BC¹⁰⁺ at a bond length of 0.5, lowest π state: a short moment bootstrap, with its complete proof

An electron moves around two fixed nuclei on the z axis: A, of charge 6, at z = −0.25, and B, of charge 5, at z = 0.25. Its distances are a from A and b from B. E is the lowest level with angular momentum 1 about the z axis. In atomic units, without the constant Coulomb energy between A and B,
  H = −∇²/2 + V, with V = −6/a − 5/b.
A large variational calculation gives a computed E, which guides the searches but is not used in the proofs. The task is to bound E from both sides without a basis set, by a proof that can be checked by hand.

Use the prolate spheroidal coordinates λ = 2(a + b) and μ = 2(a − b), and let p = λ² − μ², so that λ ≥ 1, −1 ≤ μ ≤ 1 and V = 4μ/p − 44λ/p. The lowest state is unique and has no nodes beyond those that its symmetry forces, so it is χ times a function of λ and μ, where χ = x + iy. As ∇²χ = 0, ∇²(χf) = χΔf, where Δf = ∇²f + 2∇χ·∇f/χ. Then
  |∇λ|² = 16(λ² − 1)/p, |∇μ|² = 16(1 − μ²)/p, ∇λ·∇μ = 0, Δλ = 64λ/p, Δμ = −64μ/p.

Let ψ be the lowest state, ⟨X⟩ the mean of X with weight |ψ|², and g = ∇ ln(ψ/χ). For any function f, ⟨f(H − E)⟩ = 0, which after integrating by parts reads
  ⟨f|g|²/2 + f(V − E) − Δf/4⟩ = 0.
For any vector field Y, integrating by parts gives
  ⟨Y·g + div Y/2⟩ = 0,
where div includes the weight |χ|², so that div(h∇v) = ∇h·∇v + hΔv. Here Y and ∇f must stay bounded near the charges, have no jumps, and grow at most like a power, so that no boundary term is left. The bootstrap keeps a few of these identities, forgets that they come from a wave function, and allows any probability distribution of the configuration and of g that satisfies them. The bound is the lowest energy of any allowed distribution. An identity that this distribution already satisfies can't improve it alone. One that it violates may not either, if other distributions tie with it. To prove a bound, add the identities with multipliers, so that f and Y become sums. Completing the square in g gives
  ⟨f(V − E) − Δf/4 + div Y/2 − |Y|²/(2f)⟩ ≤ 0, provided that f ≥ 0.
So if the function in these brackets is nowhere negative with E₀ in place of E, then (E − E₀)⟨f⟩ ≥ 0, and E ≥ E₀. “Proved” means that this was verified rigorously for all configurations by Bernstein subdivision. Proved bounds are rounded outwards, the window comes from the printed bounds, and its percentage is rounded up. Limits are for ε → 0⁺, and a vanishing probability can still add to a mean that is large there. The distributions are rounded, so they meet even the kept identities only to within about 3% of their terms.

Each round scans a list of 14 simple identities for single additions, taking each f with its matching Y. It also looks for groups, by adding all the identities up to some degree and, if they gain, dropping the least useful in turn. It sets aside additions that gain too little, are numerically doubtful, or would bring more than 6 new identities or 11 in all. Of the rest it keeps the one with the largest estimate of ln(old gap/new gap)/(n + 1), even if another has a better bound. Here n is the number of identities added, and the gap is to the computed E. Any other additions shown are picked afterwards, and only if their bounds are worse and don't nearly tie. The tests on the distributions also come afterwards, and play no part in the choice.

Start with (1) and (2):
  (1) f = 1: ⟨|g|²⟩/2 + 4⟨μ/p⟩ − 44⟨λ/p⟩ − E = 0.
  (2) Y = ∇λ: ⟨∇λ·g⟩ + 32⟨λ/p⟩ = 0.
With f = 1 and Y = 1.5∇λ, E ≥ −18 is proved.
The allowed distribution with the lowest energy is about this one (computed), which no wave function has:
  probability 1 at λ = 1/ε + 1, μ = 0 (far away, in the midplane), with g = −1.5∇λ
  probability 1.5ε at λ = 1, μ = ε − 1 (at A), with g = −1.5∇λ

Round 1. Some of the candidate identities, tested on this distribution with E = −18:
  (3) f = μ²: ⟨μ²|g|²⟩/2 − 8⟨1/p⟩ + 40⟨μ²/p⟩ − 44⟨λμ²/p⟩ + 4⟨μ³/p⟩ − E⟨μ²⟩ = 0.
    Here the left side is 0 − 6.0 + 30.0 − 33.0 − 3.0 + 0 ≈ −12.0.
  (4) Y = ∇μ: ⟨∇μ·g⟩ − 32⟨μ/p⟩ = 0.
    Here the left side is 0 + 24.0 ≈ 24.0.
  (5) Y = μ²∇λ: ⟨μ²∇λ·g⟩ + 32⟨λμ²/p⟩ = 0.
    Here the left side is 0 + 24.0 ≈ 24.0.
  (6) Y = λ∇μ: ⟨λ∇μ·g⟩ − 32⟨λμ/p⟩ = 0.
    Here the left side is 0 + 24.0 ≈ 24.0.
  (7) f = μ: ⟨μ|g|²⟩/2 + 16⟨μ/p⟩ − 44⟨λμ/p⟩ + 4⟨μ²/p⟩ − E⟨μ⟩ = 0.
    Here the left side is 0 − 12.0 + 33.0 + 3.0 + 0 ≈ 24.0.
  (8) Y = μ∇λ: ⟨μ∇λ·g⟩ + 32⟨λμ/p⟩ = 0.
    Here the left side is 0 − 24.0 ≈ −24.0.
Adding identities to those kept so far would give (computed):
  (4): E ≥ −15.1
  (3) and (5): E ≥ −12.7
  (6): E ≥ −16.1
  (7) and (8): E ≥ −15.8
Keep (3) and (5). Leaving one of them out would give, for example (computed):
  (3) alone: no gain (meaning under about 1% of what is left to gain)
  (5) alone: no gain
With f = 1 + 0.58μ² and Y = (1.2 + 0.7μ²)∇λ, E ≥ −12.73 is proved.
The allowed distribution with the lowest energy is about this one (computed), which no wave function has:
  probability 0.79 at λ = 2.15, μ = −0.16 (0.50 from A), with g = −1.2∇λ
  probability 0.21 at λ = 2.15, μ = −1 (on the axis, 0.29 from A), with g = −1.2∇λ

Round 2. Some of the candidate identities, tested on this distribution with E = −12.73:
  (4) as above.
    Here the left side is 0 + 2.73 ≈ 2.73.
  (9) f = λ: ⟨λ|g|²⟩/2 − 16⟨λ/p⟩ − 44⟨λ²/p⟩ + 4⟨λμ/p⟩ − E⟨λ⟩ = 0.
    Here the left side is 20.6 − 7.9 − 46.7 − 0.7 + 27.4 ≈ −7.3.
  (10) Y = λ∇λ: ⟨λ∇λ·g⟩ + 40⟨λ²/p⟩ − 8⟨1/p⟩ = 0.
    Here the left side is −34.4 + 42.5 − 1.8 ≈ 6.3.
  (11) f = λ²: ⟨λ²|g|²⟩/2 + 8⟨1/p⟩ − 40⟨λ²/p⟩ − 44⟨λ³/p⟩ + 4⟨λ²μ/p⟩ − E⟨λ²⟩ = 0.
    Here the left side is 44 + 2 − 42 − 101 − 2 + 59 ≈ −40.
  (12) Y = λ²∇λ: ⟨λ²∇λ·g⟩ + 48⟨λ³/p⟩ − 16⟨λ/p⟩ = 0.
    Here the left side is −74 + 110 − 8 ≈ 28.
  (8) as above.
    Here the left side is 5.94 − 5.88 ≈ 0.06.
Adding identities to those kept so far would give (computed):
  (4): E ≥ −12.38
  (9) and (10): E ≥ −12.67
  (11) and (12): no gain
  (8): no gain
Keep (4). The optimum is near f = 1 + 0.387μ² and Y = (1.16 + 0.451μ²)∇λ + 0.173∇μ.
The search goes on, and adds identities in one more round. A short proof is then sought for each round in turn, from the last back, and this is the latest round that gives one. The best bound proved along the way, by Bernstein subdivision, is E ≥ −12.24, with f = 1 − 0.053λ + 0.006λ² + 0.354μ² and Y = (1.04 + 0.42μ²)∇λ + 0.158∇μ.

No short proof is found for E₀ = −12.4, so settle for E₀ = −12.5. Try larger and larger scales for the multipliers, rounding them to whole numbers one at a time and optimizing the rest again. The shortest proof found has f = 17 + 7μ² and Y = (20 + 8μ²)∇λ + 3∇μ. Then
  Δf = 224(1 − 5μ²)/p
  div Y = 64(20λ − 3μ + 8λμ²)/p
  |Y|² = 16(20 + 8μ²)²(λ² − 1)/p + 144(1 − μ²)/p
  U = f(V − E₀) − Δf/4 + div Y/2 = (−28(2 + μ − 10μ² − μ³) − 4λ(27 + 13μ²) + 12.5p(17 + 7μ²))/p
No term of f is negative, so it remains to show that 2fU ≥ |Y|². Multiply by D = λ² − μ², which is positive:
  2DU = −112 − 216λ − 56μ + 425λ² + 135μ² − 104λμ² + 56μ³ + 175λ²μ² − 175μ⁴
  D|Y|² = −6256 + 6400λ² − 5264μ² + 5120λ²μ² − 1024μ⁴ + 1024λ²μ⁴
  N = D(2fU − |Y|²) = 4352 − 3672λ − 952μ + 825λ² + 6775μ² − 3280λμ² + 560μ³ + 830λ²μ² − 1006μ⁴ − 728λμ⁴ + 392μ⁵ + 201λ²μ⁴ − 1225μ⁶
N/(Df²) is lowest near λ = 2.3, μ = 0.13, so try simple squares, including some that are small there, along with factors that can't be negative in any configuration, and choose among them by linear programming:
  N = (2 − λ)²(267 + 830μ² + 172μ⁴) + 62(7 − 3λ)² + 46(1 − 6μ)²(1 − μ²) + μ²(1 − μ²)(867 + 40λ + 1029μ²) + 4(1 + μ)(1 − μ)³(50 + 49μ²) + 782μ² + 29λ²μ⁴
In the final forms, every term is a product of squares and of factors that are nonnegative in the allowed ranges, so N ≥ 0 everywhere, and E ≥ −12.5.

For an upper bound, try ψ = χP exp(−S), with S = αλ and P a polynomial. With the parameters optimized (computed), a constant polynomial gives −11.969.
For one more term in it, 10 candidates are tried. The best, and a few of those that do clearly worse, would give:
  μ: −11.995
  λμ²: −11.986
  λ²μ²: −11.977
Keep μ.

Take S = 7λ/6 and P = 6 − μ. By the variational principle E ≤ ⟨WP² + |∇P|²/2⟩/⟨P²⟩, where ⟨X⟩ is now the mean of X with weight |χ|² exp(−2S). Here
  W = V + ΔS/2 − |∇S|²/2 = 2(49 − 30λ + 18μ − 49λ²)/(9p)
  P² = 36 − 12μ + μ²
  |∇P|²/2 = 8(1 − μ²)/p
The volume element times |χ|² is proportional to (1 − μ²)(λ² − 1)(λ² − μ²), with μ from −1 to 1 and λ from 1 to ∞. Every integrand is then a polynomial times exp(−kλ), and the integrals Aₙ of λⁿ exp(−kλ) obey Aₙ = A₀ + nAₙ₋₁/k. This gives ⟨1/p⟩ = 49/206, ⟨λ/p⟩ = 973/2060, ⟨μ/p⟩ = 0, ⟨λ²/p⟩ ≈ 1.048, ⟨λμ/p⟩ = 0, ⟨μ²/p⟩ = 49/1030, ⟨μ⟩ = 0, ⟨λ²μ/p⟩ = 0, ⟨λμ²/p⟩ ≈ 0.09447, ⟨μ³/p⟩ = 0, ⟨μ²⟩ = 487/2575 and ⟨λ²μ²/p⟩ ≈ 0.2095.
With the exact means, ⟨P²⟩ ≈ 36.1891 and ⟨WP² + |∇P|²/2⟩ ≈ −433.919, which proves E ≤ −11.990.

Together, −12.5 ≤ E ≤ −11.990, a window of 0.51. The continuum for this symmetry starts at 0, so the state is bound, and the window is at most 4.3% of its binding energy.